Casimir bounds for Ni₁₅ as a ring of 5 linked triangles

All 15 sites are Ni²⁺ (s = 1). H = Σ J Sᵢ·Sⱼ over 20 bonds (model values, cm⁻¹):
J = 20 on 1–2, 1–3, 2–3, 4–5, 4–6, 5–6, 7–8, 7–9, 8–9, 10–11, 10–12, 11–12, 13–14, 13–15, 14–15
J = 8 on 1–15, 3–4, 6–7, 9–10, 12–13
Bound E₀, the lowest of its 1.4×10⁷ energies, by splitting H into solvable pieces.

Bounds are rounded outwards (lower ones down, upper ones up). Gaps, the slack and its shares come from the printed numbers.

If H is a sum of pieces, E₀ is at least the sum of their lowest eigenvalues. S(A) sums the spins on the sites A, so S(A)² = Σ s(s+1) + 2Σ Sᵢ·Sⱼ. Two such spins of sizes a and b, coupled to c (written a ⊗ b → c), have S(A)·S(B) = [c(c+1) − a(a+1) − b(b+1)]/2. Images are under the 10 symmetries generated by (1 3)(4 15)(5 14)(6 13)(7 12)(8 11)(9 10) and (1 4 7 10 13)(2 5 8 11 14)(3 6 9 12 15).

Minimizing each bond, E₀ ≥ −15×20×1×(1 + 1) − 5×8×1×(1 + 1) = −680. That would need S₁·S(2,3,15) = −3×2 = −6, below its minimum −4.

A star is a site with some of its neighbours. A linear program shares the couplings among stars:
  4 S₁·S(2,3,15) ≥ −4×1×(3 + 1) = −16 [10 images]
  6 S₁·S(2,3) ≥ −6×1×(2 + 1) = −18 [10 images]
  10 S₂·S(1,3) ≥ −10×1×(2 + 1) = −30; likewise S₅·S(4,6), S₈·S(7,9), S₁₁·S(10,12) and S₁₄·S(13,15)
Pairs in several pieces get their full J: 10 + 6 + 4 = 20 on 1–2; 2×6 + 2×4 = 20 on 1–3; 2×4 = 8 on 1–15 (and pairs equivalent by symmetry). So E₀ ≥ −10×16 − 10×18 − 5×30 = −490. No weights do better: ⟨Sᵢ·Sⱼ⟩ = −1.5 on 1–2, 1–3, 2–3, 4–5, 4–6, 5–6, 7–8, 7–9, 8–9, 10–11, 10–12, 11–12, 13–14, 13–15, 14–15; −1 on 1–15, 3–4, 6–7, 9–10, 12–13 obeys all such inequalities at this energy. But it makes S(1,2,3)² = 6 + 2×(−3×1.5) = −3, below its minimum 0.

Adding triangles:
  10 S(1,2,3)² ≥ 0; likewise S(4,5,6)², S(7,8,9)², S(10,11,12)² and S(13,14,15)²
  8 S₁·S₁₅ ≥ −8×1×(1 + 1) = −16; likewise S₃·S₄, S₆·S₇, S₉·S₁₀ and S₁₂·S₁₃
Subtract the squares' s(s+1) terms, 150×2 = 300. So E₀ ≥ −5×16 − 300 = −380.

S(A)², S(B)² and S(A)·S(B) commute, so mixed pieces are solvable too, bonded or not:
  −2 S(1,12)·S(13,14,15) + 2 S(13,14,15)² is least at 2 ⊗ 1 → 3: −2×2 + 2×2 = 0 [5 images]
  6 S₁·S(2,3,15) + S(2,3,15)² is least at 1 ⊗ 3 → 2: 6×(−4) + 12 = −12 [10 images]
  8 S₂·S(1,3) + 2 S(1,3)² is least at 1 ⊗ 2 → 1: 8×(−3) + 2×6 = −12 [5 images]
Pairs in several pieces get their full J: 8 + 6 + 4 + 2 = 20 on 1–2; 2×6 + 2×4 = 20 on 1–3; 2 − 2 = 0 on 1–4, 1–14; 2×6 − 2×2 = 8 on 1–15 (and pairs equivalent by symmetry). Subtract the squares' s(s+1) terms, 80×2 = 160. So E₀ ≥ −10×12 − 5×12 − 160 = −340.

Any state's mean energy bounds E₀ from above. A collinear state with 3, 6, 9, 12, 15 down frustrates 1–2, 4–5, 7–8, 10–11, 13–14 and gives −10×20 − 5×8 + 5×20 = −140. In a coupled state Sᵢ acts as gᵢS(A) (projection theorem), with g = 1 at first. Joining A to B adds the energy K times the product S(A)·S(B), where K = Σ J gᵢgⱼ over the bonds between them:
  S₁ with S₂, 1 ⊗ 1 → 1: product (2 − 2 − 2)/2 = −1, K = 20, energy −20; g scales by 1/2 and 1/2.
  S(1,2) with S₃, 1 ⊗ 1 → 0: product (0 − 2 − 2)/2 = −2, K = 2×20×(1/2) = 20, energy −40.
  S₁₁ with S₁₂, 1 ⊗ 1 → 1: product (2 − 2 − 2)/2 = −1, K = 20, energy −20; g scales by 1/2 and 1/2.
  S₁₃ with S₁₅, 1 ⊗ 1 → 1: product (2 − 2 − 2)/2 = −1, K = 20, energy −20; g scales by 1/2 and 1/2.
  S(13,15) with S₁₄, 1 ⊗ 1 → 0: product (0 − 2 − 2)/2 = −2, K = 2×20×(1/2) = 20, energy −40.
  S₁₀ with S(11,12), 1 ⊗ 1 → 0: product (0 − 2 − 2)/2 = −2, K = 2×20×(1/2) = 20, energy −40.
  S₄ with S₅, 1 ⊗ 1 → 1: product (2 − 2 − 2)/2 = −1, K = 20, energy −20; g scales by 1/2 and 1/2.
  S₇ with S₈, 1 ⊗ 1 → 1: product (2 − 2 − 2)/2 = −1, K = 20, energy −20; g scales by 1/2 and 1/2.
  S(7,8) with S₉, 1 ⊗ 1 → 0: product (0 − 2 − 2)/2 = −2, K = 2×20×(1/2) = 20, energy −40.
  S(4,5) with S₆, 1 ⊗ 1 → 0: product (0 − 2 − 2)/2 = −2, K = 2×20×(1/2) = 20, energy −40.
So E₀ ≤ −5×20 − 5×40 = −300, with S = 0.

method | certified E₀ | relative gap to −311.48
20 bonds | ≥ −680.00 | 118%
+ 45 stars | ≥ −490.00 | 57%
+ 5 triangles | ≥ −380.00 | 22%
20 pieces as above | ≥ −340.00 | 9.2%
SDP, ⟨O†O⟩ ≥ 0 for O linear in the spins (14 moments, <0.1 s) | ≥ −380.01 | 22%
SDP, O quadratic (609 moments, 0.8 s) | ≥ −316.89 | 1.7%
collinear | ≤ −140.00 | 55%
coupled | ≤ −300.00 | 3.7%
matrix-product state (80 multiplets kept, S = 0, 0.8 s) | ≤ −311.48 | 0

Uncertified ⟨Sᵢ·Sⱼ⟩, averaged over images, in the matrix-product state (coupled state in brackets): −0.974 (−1.000) on 1–2, −0.931 (−1.000) on 1–3, −0.588 (0.000) on 1–15. The last split's slack, −311.48 + 340 = 28.52, divides among its pieces by how far their means in that state (from unrounded correlations) exceed their minima:
piece | mean | minimum | share with images
6 S₁·S(2,3,15) + S(2,3,15)² | −9.88 | −12 | 74%
−2 S(1,12)·S(13,14,15) + 2 S(13,14,15)² | 0.78 | 0 | 14%
8 S₂·S(1,3) + 2 S(1,3)² | −11.31 | −12 | 12%